Barta's bound for the XXZ model on a hexagonal trapezohedron

For 14 spins 1/2, H = Σ (SᵢˣSⱼˣ + SᵢʸSⱼʸ + 0.5 SᵢᶻSⱼᶻ) over 24 bonds: the path 1–2–…–12, 1–12, 1–13, 2–14, 3–13, 4–14, 5–13, 6–14, 7–13, 8–14, 9–13, 10–14, 11–13, 12–14. Bound the lowest energy E with total Sᶻ = 0, and the step from E to the lowest energy with Sᶻ = 1.

Bounds are rounded outwards (lower ones down, upper ones up) unless marked “about”, and the stars' minima are rounded down. Errors and the step's range come from the printed bounds.

Rotating the sublattice {1,3,5,7,9,11,14} by π about z (Marshall) makes every exchange element −1/2, so E ≥ min Hψ/ψ for any ψ > 0 on the 3432 configurations with 7 spins down. If a counts antiparallel bonds, ψ = 1 has Hψ/ψ = 3 − 0.75a. As a is at most 24 and averages 24×2×7×7/(14×13) = 168/13, −15 ≤ E ≤ −6.692.

Take ψ = tᵃ with t = 1.2. Exchanging an antiparallel bond's spins adds −½t^(the change in a) to the diagonal energy. The worst configuration at each a:
a | configurations | down spins of the worst | Hψ/ψ
24 | 2 | {2,4,6,8,10,12,13} | −3 − ½(12t⁻⁴ + 12t⁻⁷) ≥ −7.569
20 | 24 | {1,2,4,6,8,10,13} | −2 − ½(t⁴ + 2t⁻² + 2t⁻³ + 7t⁻⁴ + 8t⁻⁵) ≥ −7.606
18 | 72 | {1,3,4,6,8,10,13} | −1.5 − ½(2t² + 1 + 2t⁻¹ + 2t⁻² + 6t⁻³ + 5t⁻⁴) ≥ −7.910
17 | 72 | {1,2,4,6,7,9,11} | −1.25 − ½(2t + 4 + 3t⁻¹ + 6t⁻² + 2t⁻³) ≥ −8.363
16 | 180 | {1,3,5,6,8,10,13} | −1 − ½(2t² + 2t + 3 + 4t⁻¹ + 2t⁻² + 3t⁻⁴) ≥ −8.225
15 | 480 | {1,2,4,5,7,9,10} | −0.75 − ½(2t² + 3t + 4 + 3t⁻¹ + 2t⁻² + t⁻³) ≥ −8.224
14 | 432 | {1,3,5,7,8,10,13} | −0.5 − ½(2t³ + 2t² + 2t + 5 + 2t⁻² + t⁻⁴) ≥ −8.304
13 | 720 | {1,2,3,5,6,9,10} | −0.25 − ½(t³ + 4t² + 2t + 2 + 4t⁻¹) ≥ −7.861
12 | 604 | {1,3,5,6,9,10,13} | −½(t⁴ + 4t³ + 2t² + 5) ≥ −8.433
11 | 288 | {1…5,8,9} | 0.25 − ½(2t³ + 4t² + 2t + 3t⁻¹) ≥ −6.808
10 | 456 | {1,2,3,6,7,9,13} | 0.5 − ½(2t⁵ + 2t⁴ + 2t³ + 2t² + 2) ≥ −8.230
9 | 24 | {1…7} | 0.75 − ½(3t³ + 2t² + 2t + 2t⁻¹) ≥ −5.316
8 | 78 | {1,2,3,7,8,9,13} | 1 − ½(4t⁵ + 4t⁴) ≥ −8.124
So E ≥ −8.433. Raising t worsens the row a = 12, and lowering it a = 17. Numerically, those values of a hold 7.9% and 11% of the true state's weight.

For comparison, a star of d bonds with Sᶻ = m has its lowest level at −Δ/4 − ½√((d+1)²/4 + (Δ² − 1)m²) if |m| ≤ (d − 1)/2, where Δ = 0.5 is the zz coupling. Its polarized states, at Δd/4, lie higher. H is the sum of the stars of 3 and 6 bonds around {1,3,5,7,9,11,14}, with the minima −0.125 − 4/4 and −0.125 − ½√(3.5² − 0.75×0.5²), so E ≥ −6×1.125 − 1.862 = −8.612.

The eigenvector certifies −7.61003 ≤ E ≤ −7.61002. Barta's and Rayleigh's bounds, each optimized, with parameters counted after symmetry and errors relative to that upper end:
  tᵃ (1 parameter): −8.381 (10%) and −7.462 (1.9%)
  a factor per bond (2 parameters): −8.235 (8.2%) and −7.545 (0.85%)
  + pairs at distance 2 (6 parameters): −8.011 (5.3%) and −7.591 (0.25%)
  + all pairs (7 parameters): −7.895 (3.7%) and −7.595 (0.20%)
Rayleigh's best t is about 1.211, and at its unrounded value Barta's bound is about −8.6.

With 6 spins down, such functions give [−7.65, −7.3468]. So by them alone the step lies between −7.65 + 7.595 = −0.055 and −7.3468 + 7.895 = 0.5482, which doesn't even show its sign. That sector's eigenvector certifies [−7.35679, −7.35678], and the two eigenvectors narrow the difference to [0.25323, 0.25325].